A one-dimensional mixture of one Bose gas and two Fermi gases with contact repulsion

Spinless particles fill an infinite line, with ħ = 1, total density 1 and pair potentials λc δ(x − x′). We bound the ground-state energy per particle, E, at λ = 0.02, 0.2, 0.5 and 10.

Species | Density | Mass | c with A | c with B | c with C
A (boson) | 0.3 | 1 | 5 | 1 | 4
B (fermion) | 0.4 | 5 | 1 | – | 8
C (fermion) | 0.3 | 2 | 4 | 8 | –

Bounds on E and e(γ) are rounded outwards (lower ones down, upper ones up). Gaps come from the printed numbers.

A Lieb–Liniger gas of density n, inverse mass μ and coupling g has the energy density μn³e(γ)/2, with γ = g/(μn). Here e rises from γ at weak coupling to π²/3, and is enclosed from its integral equation, at the unrounded γ. The lowest state of any symmetry is bosonic, so this is a lower bound for any set of species that share μ and g. Split H into such pieces, where the μ's of those that hold a species add to at most its 1/mass, and the g's of those that hold a pair to at most its λc. The pieces' energies add to a lower bound. Like fermions never meet, so their coupling counts as ∞.

λ | Piece | n | μ | g | γ | e(γ) ≥ | Energy
0.02 | ABC | 1 | 0.011 | 0.02 | 1.82 | 0.9853 | 0.00542
0.02 | AC | 0.6 | 0.043 | 0.06 | 2.33 | 1.158 | 0.00538
0.02 | BC | 0.7 | 0.043 | 0.14 | 4.65 | 1.709 | 0.01260
0.02 | A | 0.3 | 0.946 | 0.02 | 0.0705 | 0.06285 | 0.00080
0.02 | B | 0.4 | 0.146 | ∞ | ∞ | 3.289 | 0.01537
0.02 | C | 0.3 | 0.403 | ∞ | ∞ | 3.289 | 0.01789
So E ≥ 0.0574.
0.2 | ABC | 1 | 0.057 | 0.2 | 3.51 | 1.477 | 0.0421
0.2 | AC | 0.6 | 0.3 | 0.6 | 3.33 | 1.435 | 0.0465
0.2 | BC | 0.7 | 0.143 | 1.4 | 14.0 | 2.530 | 0.0620
0.2 | A | 0.3 | 0.643 | 0.2 | 1.04 | 0.6570 | 0.0057
So E ≥ 0.156.
0.5 | ABC | 1 | 0.094 | 0.5 | 5.32 | 1.819 | 0.0855
0.5 | AC | 0.6 | 0.3 | 1.5 | 8.33 | 2.177 | 0.0705
0.5 | BC | 0.7 | 0.106 | 3.5 | 47.2 | 3.028 | 0.0550
0.5 | A | 0.3 | 0.606 | 0.5 | 2.75 | 1.284 | 0.0105
So E ≥ 0.221.
10 | ABC | 1 | 0.2 | 10 | 50.0 | 3.042 | 0.3042
10 | AC | 0.6 | 0.3 | 28.5 | 158 | 3.208 | 0.1039
10 | A | 0.3 | 0.5 | 11.5 | 76.7 | 3.124 | 0.0211
So E ≥ 0.429. Unused coupling: AC 1.5, BC 70.

From above, a group of species shares one Lieb–Liniger wavefunction, with μ averaged over its particles and g over its pairs. Groups that overlap are independent, and add the mean field λc n n′ for each two of their species. Separate domains divide the line; n is then the density inside one, and its energy is weighted by its share.

λ | Group | Domain (share) | n | μ | g | γ | e(γ) ≤ | Energy
0.02 | A | 1 (1) | 0.3 | 1 | 0.1 | 0.333 | 0.2589 | 0.00350
0.02 | B | 1 (1) | 0.4 | 0.2 | ∞ | ∞ | 3.290 | 0.02106
0.02 | C | 1 (1) | 0.3 | 0.5 | ∞ | ∞ | 3.290 | 0.02221
Mean field adds 0.02880, so E ≤ 0.0756.
0.2 | A | 1 (0.54) | 5/9 | 1 | 1 | 1.80 | 0.9788 | 0.0453
0.2 | B | 1 (0.54) | 20/27 | 0.2 | ∞ | ∞ | 3.290 | 0.0722
0.2 | C | 2 (0.46) | 15/23 | 0.5 | ∞ | ∞ | 3.290 | 0.1050
Mean field adds 0.0444, so E ≤ 0.267.
0.5 | A | 1 (0.58) | 15/29 | 1 | 2.5 | 4.83 | 1.741 | 0.0699
0.5 | B | 1 (0.58) | 20/29 | 0.2 | ∞ | ∞ | 3.290 | 0.0626
0.5 | C | 2 (0.42) | 5/7 | 0.5 | ∞ | ∞ | 3.290 | 0.1259
Mean field adds 0.1034, so E ≤ 0.362.
10 | A | 1 (0.38) | 15/19 | 1 | 50 | 63.3 | 3.092 | 0.2891
10 | B | 2 (0.31) | 40/31 | 0.2 | ∞ | ∞ | 3.290 | 0.2191
10 | C | 3 (0.31) | 30/31 | 0.5 | ∞ | ∞ | 3.290 | 0.2311
So E ≤ 0.740.

Method | λ = 0.02 | λ = 0.2 | λ = 0.5 | λ = 10
E ≥, pieces of one species (0.02 s per λ) | 0.0467 | 0.062 | 0.072 | 0.086
E ≥, pieces of up to two species (0.06 s) | 0.0561 | 0.142 | 0.187 | 0.290
E ≥, pieces of up to three species (0.08 s) | 0.0574 | 0.156 | 0.221 | 0.429
E ≤, all independent | 0.0756 | 0.351 | 0.793 | 14.487
E ≤, one group | 0.8719 | 0.872 | 0.872 | 0.872
E ≤, all apart | 0.2553 | 0.425 | 0.534 | 0.740
E ≤, best grouping | 0.0756 | 0.267 | 0.362 | 0.740
best gap/upper bound | 24% | 42% | 39% | 42%